The saturation field of the spin-1 Heisenberg sawtooth chain

Each cell n ∈ ℤ has spins aₙ and bₙ of length 1 (ħ = 1), and

H = H₀ − h Sᶻ_total, with H₀ = Σₙ [aₙ·bₙ + bₙ·aₙ₊₁ + 0.5 aₙ·aₙ₊₁].

Bracket h_sat, the least h at which the polarized state is a ground state.

Upper bounds are rounded up, after adding a tiny safety margin.

The polarized state has ⟨H₀⟩ = 2 × 1 + 0.5 × 1 = 2.5 per cell. A magnon (one spin lowered by a step) of momentum k costs an eigenvalue of h + T, where the Hermitian matrix T has

T_aa = −3 + cos k, T_bb = −2, T_ab = 1 + e^(−ik).

With u = cos k, det(h + T) = (h − 4)(h + u − 1). The largest root in h is the same at every k (a flat band). Below it a magnon lowers the energy, so h_sat ≥ h₁ = 4.

For each spin let ν = s − Sᶻ and β = S⁺/√(2s). Then, summing the quadratic form over sites, H = const + β†(h + T)β + V, with

V = Σₙ [ν(aₙ)ν(bₙ) + ν(bₙ)ν(aₙ₊₁) + 0.5 ν(aₙ)ν(aₙ₊₁) + (h − 3) ν(aₙ)(ν(aₙ) − 1)/2 + (h − 2) ν(bₙ)(ν(bₙ) − 1)/2].

At h = 4, with |A|² = A†A, β†(h + T)β = Σₙ [(1/4) |a⁺ₙ + 2b⁺ₙ + a⁺ₙ₊₁|²]. Every part is nonnegative at h₁, so h_sat = h₁ exactly.

For comparison, H is the sum of the translates of

K = a₁·b₁ + b₁·a₂ + (1/2) a₁·a₂ − h[(1/2) (aᶻ₁ + aᶻ₂) + bᶻ₁],

whose polarized state lies below all its states with 1, 2, 3 and 4 magnons beyond h ≈ 4.00000, 3.500, 2.928 and 2.315 respectively (no larger number needs more than the highest of these), so h_sat ≤ 4.00001.

With coupling g on aₙ·aₙ₊₁, the cluster b₁…b₃ confirms each h₁ as h_sat to 0.00001:

g | h₁ | reached at
−0.5 | 4 | k = 0
0.25 | 4 | k = 0
0.75 | 5 | k = π
1 | 6 | k = π
1.5 | 8 | k = π
2 | 10 | k = π